A Delsarte–Yudin test of an eigenspace embedding of a Hadamard graph of order 64 as a ground state of 1/r⁶ on S⁶³

N = 256 classical particles lie on the unit sphere in ℝ⁶⁴, and r is the chord between two. The energy E sums 1/r⁶ over all 32640 pairs, and E₀ is its minimum. The candidate is the vertices of a Hadamard graph of order 64, which is distance-regular with intersection array {64, 63, 32, 1; 1, 32, 63, 64}, projected on the eigenspace −8 of its adjacency matrix and normalized.

Bounds are rounded outwards (lower ones down, upper ones up). Unlike other decimals, differences from a bound (also as percentages) use its printed value, and shares of the slack are rounded so that they add up.

A vertex has 64, 126, 64, 1 others at graph distances 1, 2, 3, 4. The eigenvalue equation for the inner products t_i at distance i reads 64t₁ = −8, 1 + 63t₂ = −8t₁, 32t₁ + 32t₃ = −8t₂, 63t₂ + t₄ = −8t₃, so they are −1/8, 0, 1/8, −1. Their squares sum to 4 over all vertices, which confirms the dimension 256/4 = 64.

With t = x·y = 1 − r²/2, a pair has f(t) = 1/(2 − 2t)³. The zonal polynomials of S⁶³ are P₁ = t, P₂ = (64t² − 1)/63, P₃ = (22t³ − t)/21, P₄ = (1496t⁴ − 132t² + 1)/1365, … Decimals are calculated from unrounded values, and then rounded.
t | partners n | f | P₂ | P₃ | P₄
−1 | 1 | 1/64 | 1 | −1 | 1
−1/8 | 64 | 64/729 | 0 | 1/256 | −17/33280
0 | 126 | 1/8 | −1/63 | 0 | 1/1365
1/8 | 64 | 64/343 | 0 | −1/256 | −17/33280
So E/N = ½ Σ n f = 16.663. The candidate's structure factors S_k = 1 + Σ n P_k are S₁ = 0, S₂ = 0, S₃ = 0, S₄ = 527/260, so it's a 3-design. Any configuration's S_k are sums of squares, and for h = Σ c_k P_k,
2E/N = 256c₀ − h(1) + Σ n (f − h) + Σ_(k≥1) c_k S_k.
A bound needs h ≤ f and c₁, c₂, … ≥ 0.

Interpolating f at its own −1, −1/8, −1/8, 0, 0, 1/8, 1/8 gives Newton coefficients 1/64, 481/5832, 379/2187, 733/2187, 1195/2187, 730712/750141, 1.59708, and h = 0.138171 + 0.441027 P₁ + 0.921033 P₂ + 1.56992 P₃ + 2.07254 P₄ + 2.38371 P₅ + 1.27854 P₆. It proves E₀/N ≥ 13.283, and misses the candidate by (c₄S₄ + c₆S₆)/2 ≈ 3.38.

In an ideal 3-design, the 255 partners would have Σt = −1, Σt² = 3, Σt³ = −1. Gauss quadrature puts them at the roots of 191t² + 63t − 2, that is at −0.359, 0.0292, with weights 21.74, 233.26. Let h touch f nearby. The divided differences of f at −5/14, −5/14, 1/20, 1/20 are
order 0: 343/6859, 343/6859, 1000/6859, 1000/6859
order 1: 14406/130321, 30660/130321, 60000/130321
order 2: 0.306337, 0.552967
order 3: 0.605758
Newton's products expand as
t + 5/14 = 5/14 + P₁
(t + 5/14)² = 449/3136 + (5/7) P₁ + (63/64) P₂
(t + 5/14)²(t − 1/20) = 251/62720 + (74/539) P₁ + (837/1280) P₂ + (21/22) P₃
So h = 0.135771 + 0.41252 P₁ + 0.697659 P₂ + 0.578223 P₃. The slack f − h = (9800/47045881)(t + 5/14)²(t − 1/20)²(4561 − 7108t + 2908t²)/(1 − t)³ is nonnegative on [−1, 1). Hence E₀/N ≥ (256c₀ − h(1))/2 ≈ (256 × 0.135771 − 12512/6859)/2, and
16.466 ≤ E₀/N ≤ 16.663.

These bounds differ by 0.197, which is 20% of the 0.966 saved over random positions. Of the slack, 44.0% comes from t = −1, 21.6% from t = −1/8, 9.7% from t = 0 and 24.7% from t = 1/8.

Lower degrees give 15.75 (degree 1, contacts at −0.004) and 16.15 (degree 2, contacts at −1, 0.008).